An octomino in the magnetic field B = 3

■ ■ ■ · ·
■ ■ ■ ■ ■

These unit squares have the origin at the picture's lower left corner. Bound the lowest eigenvalue λ₁ of the continuum (−i∇ − A)², with curl A = B and hard walls.

Bounds, including that on |A|, are rounded outwards (lower ones down, upper ones up). Percentages come from the printed bounds.

The flux is 3×8/2π = 3.82 quanta. Take A = B(−0.8y + 0.8, 0.2x − 0.5).

hull corner | A/B | squared
(0, 0) | (0.8, −0.5) | 0.89
(5, 0) | (0.8, 0.5) | 0.89
(5, 1) | (0, 0.5) | 0.25
(3, 2) | (−0.8, 0.1) | 0.65
(0, 2) | (−0.8, −0.5) | 0.89

So |A| ≤ 0.944B, and by the triangle inequality no √λₙ moves faster than 0.944 per unit of B. If the bound so carried for level n exceeds Ritz value n − 1, Lehmann–Goerisch restores tight lower bounds below n. Each step thus spends at least one level. At B = 0, where Lehmann–Goerisch starts the chain from Liu's bound on a higher level, 3.4976 ≤ λ₁ ≤ 3.4978. Each row carries one bound to the next field, checks it against the Ritz value below it, and encloses λ₁ there.

at the old B | new B | carried bound | Ritz | λ₁
λ₂₄ ≥ 48.80 | 0.02 | (√48.80 − 0.01888)² ≥ 48.53 | λ₂₃ ≤ 45.93 | 3.497 to 3.498
λ₂₃ ≥ 45.47 | 0.04 | (√45.47 − 0.01888)² ≥ 45.21 | λ₂₂ ≤ 43.83 | 3.497 to 3.498
λ₂₁ ≥ 42.94 | 0.08 | (√42.94 − 0.03776)² ≥ 42.44 | λ₂₀ ≤ 41.46 | 3.498 to 3.499
λ₁₉ ≥ 40.34 | 0.1 | (√40.34 − 0.01888)² ≥ 40.10 | λ₁₈ ≤ 39.52 | 3.498 to 3.499
λ₁₇ ≥ 38.19 | 0.26 | (√38.19 − 0.15104)² ≥ 36.34 | λ₁₆ ≤ 35.66 | 3.503 to 3.504
λ₁₆ ≥ 35.36 | 0.54 | (√35.36 − 0.26432)² ≥ 32.28 | λ₁₅ ≤ 31.92 | 3.523 to 3.525
λ₁₅ ≥ 31.63 | 0.58 | (√31.63 − 0.03776)² ≥ 31.20 | λ₁₄ ≤ 30.58 | 3.527 to 3.529
λ₁₄ ≥ 30.36 | 0.82 | (√30.36 − 0.22656)² ≥ 27.91 | λ₁₃ ≤ 27.60 | 3.558 to 3.559
λ₁₃ ≥ 27.39 | 0.86 | (√27.39 − 0.03776)² ≥ 26.99 | λ₁₂ ≤ 26.67 | 3.564 to 3.565
λ₁₂ ≥ 26.46 | 1.08 | (√26.46 − 0.20768)² ≥ 24.36 | λ₁₁ ≤ 24.11 | 3.602 to 3.603
λ₁₀ ≥ 23.51 | 1.32 | (√23.51 − 0.22656)² ≥ 21.36 | λ₉ ≤ 21.16 | 3.653 to 3.654
λ₉ ≥ 21.09 | 1.68 | (√21.09 − 0.33984)² ≥ 18.08 | λ₈ ≤ 17.96 | 3.749 to 3.750
λ₈ ≥ 17.91 | 1.88 | (√17.91 − 0.1888)² ≥ 16.34 | λ₇ ≤ 16.17 | 3.811 to 3.813
λ₇ ≥ 16.12 | 2.08 | (√16.12 − 0.1888)² ≥ 14.63 | λ₆ ≤ 14.49 | 3.881 to 3.882
λ₆ ≥ 14.42 | 2.34 | (√14.42 − 0.24544)² ≥ 12.61 | λ₅ ≤ 12.53 | 3.980 to 3.982
λ₅ ≥ 12.50 | 2.46 | (√12.50 − 0.11328)² ≥ 11.71 | λ₄ ≤ 11.63 | 4.030 to 4.031
λ₄ ≥ 11.60 | 2.78 | (√11.60 − 0.30208)² ≥ 9.633 | λ₃ ≤ 9.529 | 4.173 to 4.175
λ₃ ≥ 9.469 | 3 | (√9.469 − 0.20768)² ≥ 8.233 | λ₂ ≤ 6.364 | 4.28135 to 4.28148

After 18 steps with 656 quintic functions (6.5 s), 4.28135 ≤ λ₁ ≤ 4.28148, a width of 0.017% of the magnetic shift, which is about 4.28148 − 3.4976 = 0.78388. Also 6.362 ≤ λ₂ ≤ 6.364. The Landau bound λ₁ ≥ B reaches 70% of λ₁, and the diamagnetic bound, which is the field-free 3.4976, reaches 82%. Uncertified, the field-free state has the position covariance C ≈ [0.321, −0.009; −0.009, 0.131], so its shift B² det C/tr C ≈ 0.836 in the best linear gauge is 1.07 times the true one.